Weighted cluster bounds for the infinite-U Hubbard model on the ladder with unequal legs at n = 5/6

Spin-½ electrons move on an infinite one-dimensional lattice with sites A and B in each cell, and the operators c are projected so that no site is doubly occupied. Each cell's bonds, with the far end's cell offset in brackets, are of three types:
  α (one leg): A–A(1), with t = 1
  β (the other leg): B–B(1), with t = 0.5
  γ (rungs): A–B, with t = 0.25
Each site has three bonds.

  H = −Σ_bonds t T_ij,

with T_ij = Σ_σ (c†_iσ c_jσ + h.c.) and n_i = n_i↑ + n_i↓. There are n = 5/6 electrons per site, or 5/3 per cell, and e is the ground-state energy per site. How well do clusters of 2 to 10 sites bound e from below?

Bounds are rounded outwards (lower ones down, upper ones up), and levels are rounded down unless marked “about”; a tiny safety margin can shift even round values. Unless stated otherwise, gaps and percentages come from the printed numbers.

Single bonds. Sharing each site's terms equally among its bonds writes H − μ Σ n_i, with μ = 2, as a sum of two-site operators h.
  α, 1 per cell (1 = A, 2 = A): h = −T_12 − (2/3)(n_1 + n_2). With N = 0 to 2 electrons the lowest levels are 0, −5/3 and −4/3.
  β, 1 per cell (1 = B, 2 = B): h = −0.5 T_12 − (2/3)(n_1 + n_2). The levels are 0, −7/6 and −4/3.
  γ, 1 per cell (1 = A, 2 = B): h = −0.25 T_12 − (2/3)(n_1 + n_2). The levels are 0, −11/12 and −4/3.
A cell has ⟨Σ n_i⟩ = 5/3, so e ≥ [−1.6667 − 1.3334 − 1.3334 + 2 × 5/3]/2 ≥ −0.5001.

Upper bounds come from trial states. Uncorrelated sites, filled at random, have energy 0. A Fermi sea with one fixed spin direction on each site (a net spin of 0.42 per site) gives e ≤ −0.2875. A matrix-product state of bond dimension 16 gives e ≤ −0.2875, with Sᶻ = 5/6 per cell. A gap is the distance from a lower bound to −0.2875, relative to the energy 0.2875 gained over the uncorrelated sites.

Anderson's clusters. Averaging a ground state over the lattice's symmetries keeps its energy and gives equivalent terms equal means. So if a cluster operator h has the same total coefficient, for each type of term, as one cell of H − μ Σ n_i, then 2e − (5/3)μ = ⟨h⟩, which is at least the lowest level λ of h over all sectors of particle number and Sᶻ. Each bound has its own best μ, and a cluster's means refer to a mixture of the lowest states of h with the right density. Several clusters (I, II, …) may share h, and then their λ add. In equal sharing, each of them counts once for every symmetric copy that it has per cell. The table gives the lower bound on e when each total is shared equally, and when the shares are optimized. Sites are named by position, so B1 is site B of cell 1.
row | sites | shape | bonds | largest sector | equal weights | optimized | gap | seconds
(a) | A0 B0 A1; B0 B1 B2 | path; path | 1α 1γ; 2β | 6 | −0.3462 | −0.3432 | 19% | <0.1
(b) | A0 B0 A1 B1 | 4-ring | 1α 1β 2γ | 12 | −0.3432 | −0.3432 | 19% | <0.1
(c) | A0 B0 A1 B1 A2 | 4-ring, one dangling site | 2α 1β 2γ | 30 | −0.3634 | −0.3432 | 19% | <0.1
(d) | A0 A1 B1 A2 B2 A3 | 4-ring, two dangling sites | 3α 1β 2γ | 90 | −0.3319 | −0.3127 | 8.8% | 0.1
(e) | A0 B0 A1 B1 A2 B2 | two 4-rings | 2α 2β 3γ | 90 | −0.3629 | −0.3432 | 19% | 0.2
(f) | A0 A1 B1 A2 B2 A3 A4 | 4-ring, three dangling sites | 4α 1β 2γ | 210 | −0.3174 | −0.3047 | 6.0% | 0.6
(g) | A0 B0 A1 B1 A2 B2 A3 | two 4-rings, one dangling site | 3α 2β 3γ | 210 | −0.3274 | −0.3102 | 7.9% | 0.6
(h) | A0 A1 A2 B2 A3 B3 A4 A5 | 4-ring, four dangling sites | 5α 1β 2γ | 560 | −0.3173 | −0.3037 | 5.6% | 1
(i) | A0 B0 A1 B1 A2 B2 A3 B3 | three 4-rings | 3α 3β 4γ | 560 | −0.3253 | −0.3089 | 7.4% | 0.9
(j) | A0 A1 A2 B2 A3 B3 A4 A5 A6 | 4-ring, five dangling sites | 6α 1β 2γ | 1680 | −0.3186 | −0.3028 | 5.3% | 4
(k) | A0 B0 A1 B1 A2 B2 A3 B3 A4 | three 4-rings, one dangling site | 4α 3β 4γ | 1680 | −0.3143 | −0.3006 | 4.6% | 5
(l) | A0 A1 A2 A3 B3 A4 B4 A5 A6 A7 | 4-ring, six dangling sites | 7α 1β 2γ | 4200 | −0.3131 | −0.3007 | 4.6% | 10
(m) | A0 B0 A1 B1 A2 B2 A3 B3 A4 B4 | four 4-rings | 4α 4β 5γ | 4200 | −0.3135 | −0.3003 | 4.5% | 12
With equal weights (c), (e), (i) and (j) each lose to some smaller cluster. Optimized, (d) with 6 sites beats every equal-weight row. At equal size, optimized (d) beats (e), (f) beats (g) and (h) beats (i) despite having fewer bonds.

Number the sites as listed, from 1. Row (a) has bonds α 13, γ 12 in I and β 12 23 in II. Its optimized weights, at μ = 2.06, round to
  h on I = −T_13 − 0.25 T_12 − 1.06 n_1 − n_3 − 1.06 n_2.
  h on II = −0.5(T_12 + T_23)/2 − 0.5(n_1 + n_3)/2 − 0.5 n_2.
With 0, 1, 2, … electrons the lowest levels are about 0.00, −2.06, −3.119, −3.120 on I; 0.00, −0.75, −1.000, −1.000 on II. The proved minima give e ≥ [−3.1201 − 1.0001 + 2.06 × 5/3]/2 ≥ −0.3435. A separate certificate, not shown, has less rounded coefficients, and its own minima over all particle numbers give −0.3432.

Row (d) has bonds α 12 24 46, β 35, γ 23 45. Its optimized weights, at μ = 1.17, round to
  h = −0.57(T_12 + T_46)/2 − 0.43 T_24 − 0.5 T_35 − 0.25(T_23 + T_45)/2 − 0.19(n_1 + n_6)/2 − 0.98(n_2 + n_4)/2 − 1.17(n_3 + n_5)/2.
The levels are about 0.00, −1.17, −2.13, −2.48, −2.577, −2.575, −2.34. The proved minimum gives e ≥ [−2.5766 + 1.17 × 5/3]/2 = −0.3133. A separate certificate with less rounded coefficients gives −0.3127.

Row (k) has bonds α 13 35 57 79, β 24 46 68, γ 12 34 56 78. In its certificate, at μ = 1.26, h is the sum over rows of the coefficient times the average of the operators.
operators | equal share | mean at equal shares (uncertified) | optimized coefficient, rounded
T_ij on α bonds, total −1:
  T_13 | 1/4 | 0.51 | −0.17
  T_35 | 1/4 | 0.55 | −0.34
  T_57 | 1/4 | 0.58 | −0.33
  T_79 | 1/4 | 0.51 | −0.16
T_ij on β bonds, total −0.5:
  T_24 | 1/3 | 0.10 | −0.1
  T_46 | 1/3 | 0.11 | −0.22
  T_68 | 1/3 | 0.08 | −0.18
T_ij on γ bonds, total −0.25:
  T_12 | 1/4 | 0.15 | −0.01
  T_34 | 1/4 | 0.26 | −0.07
  T_56 | 1/4 | 0.14 | −0.12
  T_78 | 1/4 | 0.19 | −0.05
n_i on A, total −1.26:
  n_1 | 1/5 | 0.80 | −0.1
  n_3 | 1/5 | 0.64 | −0.32
  n_5 | 1/5 | 0.68 | −0.44
  n_7 | 1/5 | 0.63 | −0.31
  n_9 | 1/5 | 0.81 | −0.09
n_i on B, total −1.26:
  n_2 | 1/4 | 0.97 | −0.09
  n_4 | 1/4 | 0.93 | −0.39
  n_6 | 1/4 | 0.95 | −0.56
  n_8 | 1/4 | 0.97 | −0.22
The levels are about 0.00, −0.93, −1.66, −2.07, −2.39, −2.55, −2.656, −2.701, −2.702, −2.52. The proved minimum gives e ≥ [−2.7022 + 1.26 × 5/3]/2 = −0.3011. A separate certificate with less rounded coefficients gives −0.3006. Equal weights let ⟨n_9⟩ exceed ⟨n_7⟩ by 0.18, and the optimum brings both to about 0.70.

Reweighting (k) gains 0.0137, or 51% of its gap at equal weights. By the unrounded bounds of separate runs, reweighting only n_i gives 65% of that gain and only T_ij gives 12%.

The gap 0.0131 of (k) splits among the terms of H by the difference of their uncertified means:
term | coefficient per site | mean in the bound | in the best trial state | part of the gap
T_ij on α bonds | −0.5 | 0.5326 | 0.5114 | 0.0106
T_ij on β bonds | −0.25 | 0.0521 | 0.0399 | 0.0031
T_ij on γ bonds | −0.125 | 0.1698 | 0.1751 | −0.0007
These approximate parts add up to 0.0130.

Result: −0.3003 ≤ e ≤ −0.2875, a gap of 4.5%. The lower bound comes from row (m), by a separate certificate that is not shown.